Order of two Bloch levels at Γ in a base-centred orthorhombic lattice with space group Ccce

A particle in the infinite continuum has H = −∇² + V, with

V = 2 C₁ − 1.5 C₂
C₁ = sin x cos y sin 2z
C₂ = sin 2x sin 2y cos z

The coordinates are the phases bᵢ·r of the conventional cell's reciprocal basis, so ∇² = ∂x² + 0.75∂y² + 1.25∂z², with energies in units of ħ²b₁²/2m. Reciprocal vectors G = (h, j, l) have integer entries with h + j even, and |G|² = h² + 0.75j² + 1.25l².

At Bloch vector k = (0, 0, 0), sector A is odd under (x, y, z) → (−x + π, y, z + π), (x + π, y, −z) and (x, −y, z + π). Sector B is even under (x + π, y, −z), and odd under (−x + π, y, z + π) and (x, −y, z + π). Bound their lowest levels, E_A and E_B, and Δ = E_B − E_A.

Bounds are rounded outwards (lower ones down, upper ones up), and each term in a sum's upper bound is rounded up. Percentages and bounds on Δ come from the printed numbers.

Term by term V ≥ −(2×1 + 1.5×1) = −3.5, and subdividing the cell proves V ≥ v = −2.36.

Sector A has symmetrized waves of kinetic energy 1.25, 1.75, 3, …, of which four are needed.

function | kinetic energy t | mean square
f₁ = sin z | 1.25 | 1/2
f₂ = sin x cos y cos z | 3 | 1/8
f₃ = sin 2x sin 2y sin 2z | 12 | 1/8
f₄ = sin x cos y cos 3z | 13 | 1/8

C₁f₁ = (1/2) f₂ − (1/2) f₄
C₂f₁ = (1/2) f₃
Vf₁ = f₂ − 0.75 f₃ − f₄

So f₁ has energy θ = 1.25, and squared couplings (after normalization) w₂ = 1²/4 = 0.25, w₃ = 0.75²/4 = 0.140625 and w₄ = 1²/4 = 0.25. Orthogonal to f₁, H ≥ t + v ≥ 1.75 − 2.36 = −0.61. By the Schur complement, any E below −0.61 with Σ w/(t + v − E) ≤ θ − E is a lower bound. At E = −0.62 the sum is 0.25/1.26 + 0.140625/10.26 + 0.25/11.26 ≤ 0.199 + 0.014 + 0.023 = 0.236, and θ − E = 1.87, so E_A ≥ −0.62. Temple's inequality gives nothing from f₁, since −0.61, the bound on the sector's second level, doesn't exceed θ. V averages 0 in f₂, so f₁ + u f₂ has energy (1.25 + 0.5 u + 0.75 u²)/(1 + 0.25 u²), and u = −0.53 gives E_A ≤ 1.12.

Sector B starts at t = 1.25, 3, 4.25, …, of which five are needed.

function | t | mean square
g₁ = cos z | 1.25 | 1/2
g₂ = sin x cos y sin z | 3 | 1/8
g₃ = sin 2x sin 2y | 7 | 1/4
g₄ = sin 2x sin 2y cos 2z | 12 | 1/8
g₅ = sin x cos y sin 3z | 13 | 1/8

C₁g₁ = (1/2) g₂ + (1/2) g₅
C₂g₁ = (1/2) g₃ + (1/2) g₄
Vg₁ = g₂ − 0.75 g₃ − 0.75 g₄ + g₅

Here θ = 1.25, and w₂ = 1²/4 = 0.25, w₃ = 0.75²/2 = 0.28125, w₄ = 0.75²/4 = 0.140625 and w₅ = 1²/4 = 0.25. E must stay below 3 − 2.36 = 0.64. At E = 0.33 the sum is 0.25/0.31 + 0.28125/4.31 + 0.140625/9.31 + 0.25/10.31 ≤ 0.807 + 0.066 + 0.016 + 0.025 = 0.914, and θ − E = 0.92, so E_B ≥ 0.33. Temple fails, as 0.64 ≤ θ. V averages 0 in g₂, so g₁ + u g₂ has energy (1.25 + 0.5 u + 0.75 u²)/(1 + 0.25 u²), and u = −0.53 gives E_B ≤ 1.12.

So far −0.79 ≤ Δ ≤ 1.74, which leaves the order open. Now let P project on a sector's n functions of least kinetic energy, listed above or not. Ritz's upper bound ignores the rest. Schur's lower bound keeps the couplings to them, but lowers V to −2.36 among them. Aronszajn's lowers W = V + 2.36 ≥ 0 to WP(PWP)⁻¹PW, and also bounds the second level, which Temple's inequality needs.

sector | n | Ritz (upper) | Schur | Aronszajn | Temple | (upper − best lower)/splitting | time
A | 1 | 1.25 | −0.62 | −0.62 | no bound | 5896% | 3 ms
A | 3 | 1.110 | 1.038 | 1.044 | 0.240 | 208% | 7 ms
A | 7 | 1.104 | 1.050 | 1.052 | 0.263 | 164% | 7 ms
A | 16 | 1.0632 | 1.0598 | 1.0599 | 0.9952 | 10% | 7 ms
A | 36 | 1.060421 | 1.060327 | 1.060329 | 1.056180 | 0.29% | 9 ms
A | 80 | 1.06033515 | 1.06033486 | 1.06033486 | 1.06031458 | 0.00091% | 23 ms
B | 1 | 1.25 | 0.33 | 0.42 | −3.52 | 2617% | 3 ms
B | 3 | 1.12 | 0.99 | 0.99 | 0.65 | 410% | 4 ms
B | 7 | 1.067 | 1.019 | 1.021 | 0.824 | 145% | 6 ms
B | 16 | 1.0302 | 1.0283 | 1.0284 | 1.0160 | 5.7% | 5 ms
B | 36 | 1.02873 | 1.02861 | 1.02861 | 1.02709 | 0.38% | 10 ms
B | 80 | 1.02862116 | 1.02862094 | 1.02862094 | 1.02861599 | 0.00069% | 22 ms

Hence −0.03171421 ≤ Δ ≤ −0.03171370, and B is lower. The table's percentages take the splitting as 0.031713955. Among all the levels at this k (uncertified), E_A is band 3 and E_B is band 2.

First-order perturbation theory gives Δ = 0, missing the splitting. Second order gives 1.25 − 0.25/1.75 − 0.140625/10.75 − 0.25/11.75 ≈ 1.0728 for A, which is provably too high, by about 39% of |Δ|. For B it gives 1.25 − 0.25/1.75 − 0.28125/5.75 − 0.140625/10.75 − 0.25/11.75 ≈ 1.0239, which is provably too low, by about 15% of |Δ|.

Against E_A ≈ 1.0603, at n = 7 the Ritz value, 1.1031, is 0.0428 too high and the Schur bound, 1.0502, is 0.0101 too low. The omitted part of the state has mean kinetic energy 12 and mean potential −0.3 (uncertified), where the bound assumes −2.36. Giving every omitted function the least of their kinetic energies, 8.25, makes the Schur bound 1.0032, which multiplies its error by 5.7. Using the floor −3.5 instead makes the Schur bound 1.0424, which multiplies its error by 1.8.